⁶⁵Ge in the p3/2–f5/2–p1/2 shell model with a surface delta force, spin 1/2

⁶⁵Ge is modelled as four protons and five neutrons outside an inert ⁵⁶Ni core, in the finite basis of the orbits 1p3/2, 0f5/2 and 1p1/2 at ε = 0, 0.8 and 1.1 MeV. They interact only through the surface delta force −4πA δ(Ω₁₂), with all radial integrals set to 1 and A = 0.6 MeV for pairs of isospin 0 and 0.4 MeV for isospin 1. Bound E, the lowest of the 3,279 levels with spin I = 1/2.

Bounds are rounded outwards (lower ones down, upper ones up). Gaps come from the printed numbers, and each set of other percentages is rounded to sum to 100%, counting any unlisted rest.

Diagonal elements of the interaction V, in MeV:
p3/2–p3/2, J = 0…3: −0.80, −0.72, −0.16, −0.72
p3/2–f5/2, J = 1…4: −2.16, −0.86, −0.45, −0.86 (T = 0) and 0, −0.14, 0, −0.46 (T = 1)
p3/2–p1/2, J = 1, 2: −1.20, −0.72 (T = 0) and 0, −0.32 (T = 1)
f5/2–f5/2, J = 0…5: −1.20, −0.98, −0.27, −0.55, −0.11, −0.86
f5/2–p1/2, J = 2, 3: −0.48, −1.20 (T = 0) and −0.48, 0 (T = 1)
p1/2–p1/2, J = 0, 1: −0.40, −0.60
Between J = 0 pairs in p3/2, f5/2, p1/2, V ≈ [−0.80, −0.98, −0.57; −0.98, −1.20, −0.69; −0.57, −0.69, −0.40].

Average over all determinants of protons (p3/2)⁴, neutrons (p3/2)⁴ (f5/2)¹. Pair counts times means of the unrounded V, isospin 0 then 1, are 10·(−0.7200) + 18·(−0.2667) for p3/2–p3/2 and 2·(−0.9000) + 6·(−0.2000) for p3/2–f5/2. With Σε = 0.8, this centroid, taken without regard to spin, is −14.20.

H is the sum over 36 pairs of V + (ε₁ + ε₂)/8, whose lowest eigenvalues, with their (J, T), are at least −3.456 (1, 0), −2.259 (0, 1), −1.954 (1, 0) and −1.914 (2, 0). So E ≥ 36·(−3.456) ≥ −124.42. By Sasaki's bound one pair state holds at most (9 − 1)/2 = 4 pairs, so filling the multiplets gives E ≥ 12·(−3.456) + 12·(−2.259) + 12·(−1.954) ≥ −92.03.

Minimizing ⟨H⟩ over two-body density matrices that obey necessary conditions gives a lower bound. Coupled to good angular momentum, the matrix has 63 entries, with ⟨I²⟩ = 3/4 and ⟨T²⟩ ≥ 3/4. D, Q and G require ⟨O†O⟩ ≥ 0 for O = aa, a†a† and a†a, and T1 and T2 require ⟨O†O + OO†⟩ ≥ 0 for a†a†a† and a†a†a, in blocks labelled by the rank and isospin of O. Where a row's optimum clearly violates a block not yet imposed, one is named.
conditions | blocks, largest size | E ≥ | gap | violated eigenvalue | time
D | 10, 5 | −64.55 | 453% | G(2, 0): −1.6 | 20 ms
DQ | 20, 5 | −64.55 | 453% | G(2, 0): −1.6 | 40 ms
DG | 22, 8 | −30.09 | 75% | T2(1/2, 1/2): −0.20 | 60 ms
DQG | 32, 8 | −30.09 | 75% | T2(1/2, 1/2): −0.20 | 80 ms
+T1 | 45, 22 | −29.96 | 73% | T2(3/2, 1/2): −0.17 | 0.2 s
+T2 | 60, 66 | −25.89 | 28% | – | 1 s
From above, diagonalization (44,133 states, 15 s) gives −23.30. So −25.89 ≤ E ≤ −23.30 MeV, with the lower bound from the +T2 row, whose own certificate isn't printed. Gaps to that upper bound are shares of 9.10 MeV, the trial state's gain below the centroid.

In the trial state, the DQG certificate's squares make up its gap of 6.79 MeV (G 86%, D 14%). Of its 12 G blocks, these matter most. Listed, from unrounded values, are the lowest eigenvalue at the DQ optimum, the MeV lost if the block is dropped, its squares' value in the trial state, and the main transitions in its leading square.
block | eigenvalue | loss | value | transitions
(1, 0) | −1.44 | 5.0 | 0.37 | 31% p3/2→f5/2, 31% f5/2→p3/2, 22% p3/2→p3/2
(2, 1) | −0.55 | 4.3 | 1.57 | 25% f5/2→p1/2, 24% f5/2→p3/2, 24% p1/2→p3/2
(1, 1) | −0.59 | 2.8 | 1.45 | 27% p3/2→f5/2, 27% f5/2→p3/2, 24% f5/2→f5/2
(3, 0) | −1.01 | 1.0 | 0.82 | 36% f5/2→f5/2, 24% p3/2→f5/2, 24% f5/2→p3/2
(3, 1) | −0.24 | 0.66 | 1.06 | 29% f5/2→p1/2, 28% p1/2→f5/2, 26% f5/2→f5/2
(2, 0) | −1.62 | 0.30 | 0.36 | 31% f5/2→p1/2, 31% p1/2→f5/2, 19% p3/2→p1/2
(0, 1) | −0.82 | 0.16 | 0.19 | 59% f5/2→f5/2, 40% p3/2→p3/2

The orbits' occupations (uncertified), and the number of pairs in the fullest J = 0 isotriplet:
optimum | p3/2 | f5/2 | p1/2 | pairs
DQ | 3.76 | 3.89 | 1.34 | 7.95
DQG | 2.99 | 4.48 | 1.53 | 1.28
+T1 | 3.09 | 4.58 | 1.32 | 1.32
+T2 | 4.12 | 3.70 | 1.18 | 1.75
diagonalization | 3.68 | 4.02 | 1.30 | 1.36

With ⟨H⟩ ≤ −23.3 added, the last rung proves that the lowest state has, on average, 1.58 to 6.06 nucleons in p3/2, 1.77 to 6.30 in f5/2 and 0.09 to 3.07 in p1/2. So p3/2 holds at least 1.94 fewer than the 8 of simple filling.